Can He₂H₃⁶⁺ as a piece of the face-centred cubic lattice hold together at any size?

Nuclei 1–5, of charges 1, 1, 2, 2, 1, are fixed at (0,2,0), (1,0,1), (1,1,0), (2,1,1) and (3,2,1), in units of a/√2. An electron in ℝ³, at distances r₁, …, r₅ from them, has H = −½Δ − 1/r₁ − 1/r₂ − 2/r₃ − 2/r₄ − 1/r₅ in atomic units. Does its ground energy E(a), plus the nuclear repulsion, ever fall below He⁺'s −2? If the charges are multiplied by t, below which t* does some size fall under the scaled atom's −2t²?

Bounds are rounded outwards (lower ones down, upper ones up), with coefficients of −1/a² rounded up and sizes after "up to" rounded down. The gap comes from the printed bounds.

The point group is C₁, and no two sites are equivalent. The repulsion is u/a with u = 12/1 + 5/1.73 + 1/2 + 1/2.24, which with exact distances is between 15.8 and 15.9. So He₂H₃⁶⁺ can be bound only where B = a(−2 − E) exceeds u.

Large a. For any vector field F, ‖∇ψ + Fψ‖² ≥ 0 shows that E is above the least value of W = potential + ½div F − ½F². Take F radial, of size Z(1 − r²/(0.5a)²), within 0.5a of each nucleus Z, and zero elsewhere. There the other charges Z′, at distances xa, attract by at most Φ/a + Gr/a², with Φ = Σ Z′/x and G = Σ Z′/(x(x − 0.5)). So W ≥ −Z²/2 − Φ/a − Gr/a² + (Z²r²/2 − 2Zr)/(0.5a)². Minimizing over r leaves −Z²/2 − Φ/a − (2 + 0.25G/Z)²/(0.5a²). Outside, W is harmonic, and it jumps up on leaving a sphere, so it is no lower. With exact distances and Φ and G rounded up, E is above the least of these:
site 1: Φ = 2/1 + 3/1.73 + 1/2.24 ≈ 4.18 and G = 2/(1×0.5) + 3/(1.73×1.23) + 1/(2.24×1.74) ≈ 5.67, giving −0.5 − 4.18/a − 23.4/a²;
site 2: Φ = 4/1 + 1/1.73 + 1/2 ≈ 5.08 and G = 4/(1×0.5) + 1/(1.73×1.23) + 1/(2×1.5) ≈ 8.81, giving −0.5 − 5.08/a − 35.4/a²;
site 3: Φ = 4/1 + 1/1.73 ≈ 4.58 and G = 4/(1×0.5) + 1/(1.73×1.23) ≈ 8.47, giving −2 − 4.58/a − 18.8/a²;
site 4: Φ = 4/1 + 1/1.73 ≈ 4.58 and G = 4/(1×0.5) + 1/(1.73×1.23) ≈ 8.47, giving −2 − 4.58/a − 18.8/a²;
site 5: Φ = 2/1 + 2/1.73 + 1/2 + 1/2.24 ≈ 4.11 and G = 2/(1×0.5) + 2/(1.73×1.23) + 1/(2×1.5) + 1/(2.24×1.74) ≈ 5.53, giving −0.5 − 4.11/a − 22.9/a².

Small a. E rises with a (Lieb–Simon) from the united atom's −24.5, so B ≤ u up to a = 15.8/22.5 ≥ 0.7. Birman–Schwinger floors carry that on. They keep 2 shells of Sturmians a site, and overstate the attraction by giving all later shells the next one's strength, 1/3:
E(0.7) ≥ −9.22 covers a ≤ 15.8/7.22, so up to 2.1.
E(2.1) ≥ −6.75 covers a ≤ 15.8/4.75, so up to 3.3.
From 3.3 on, the large-a formula gives B ≤ 10.9 ≤ 15.8. So no size of this He₂H₃⁶⁺ is bound. With 1 shell the steps only get to 1.9. It takes 2 steps with 2 shells (40 ms) and 2 steps with 3 shells (70 ms).

Charges times t, at size a/t, have t² times the energy and t³ times the repulsion, so t* = sup B/u. (Below it the cluster beats one atom and bare nuclei, though it may still break up in other ways.) The floors below use 8 shells, or where starred Neumann bracketing with a sphere around each nucleus. Between rows E rises, and a²E lies above its chord, being a minimum of functions linear in a. That gives a ceiling on B throughout the stretch from the row before. The last column, from Gaussians, is uncertified.
a | E ≥ | B ≤ | B ≤, throughout | B ≈
0.25 | −15.14 | 3.29 | 3.79 | 3.28
0.5 | −10.73 | 4.37 | 4.37 | 4.36
0.75 | −8.442 | 4.84 | 4.84 | 4.82
1 | −7.044 | 5.05 | 5.05 | 5.03
1.25 | −6.102 | 5.13 | 5.14 | 5.10
1.5 | −5.427 | 5.15 | 5.16 | 5.10
2 | −4.548 | 5.10 | 5.20 | 4.99
2.5 | −4.033 | 5.09 | 5.15 | 4.85
3 | −3.726 | 5.18 | 5.19 | 4.74
4 | −3.429 | 5.72 | 5.73 | 4.62
5 | −3.314 | 6.57 | 6.57 | 4.59
6 | −3.240* | 7.44 | 7.44 | 4.58
7.5 | −2.924* | 6.93 | 7.45 | 4.58
Beyond 7.5, the large-a formula gives B ≤ 7.09. At a = 1.25 a Sturmian trial function has E ≤ −6.045, so B reaches 5.05. The ceiling 7.45 comes from 6 ≤ a ≤ 7.5, where B is really about 4.58, so most of the slack there is in the floors. So 5.05/15.9 ≤ t* ≤ 7.45/15.8, or t* is in [0.317, 0.472], a gap of 49% of the lower end.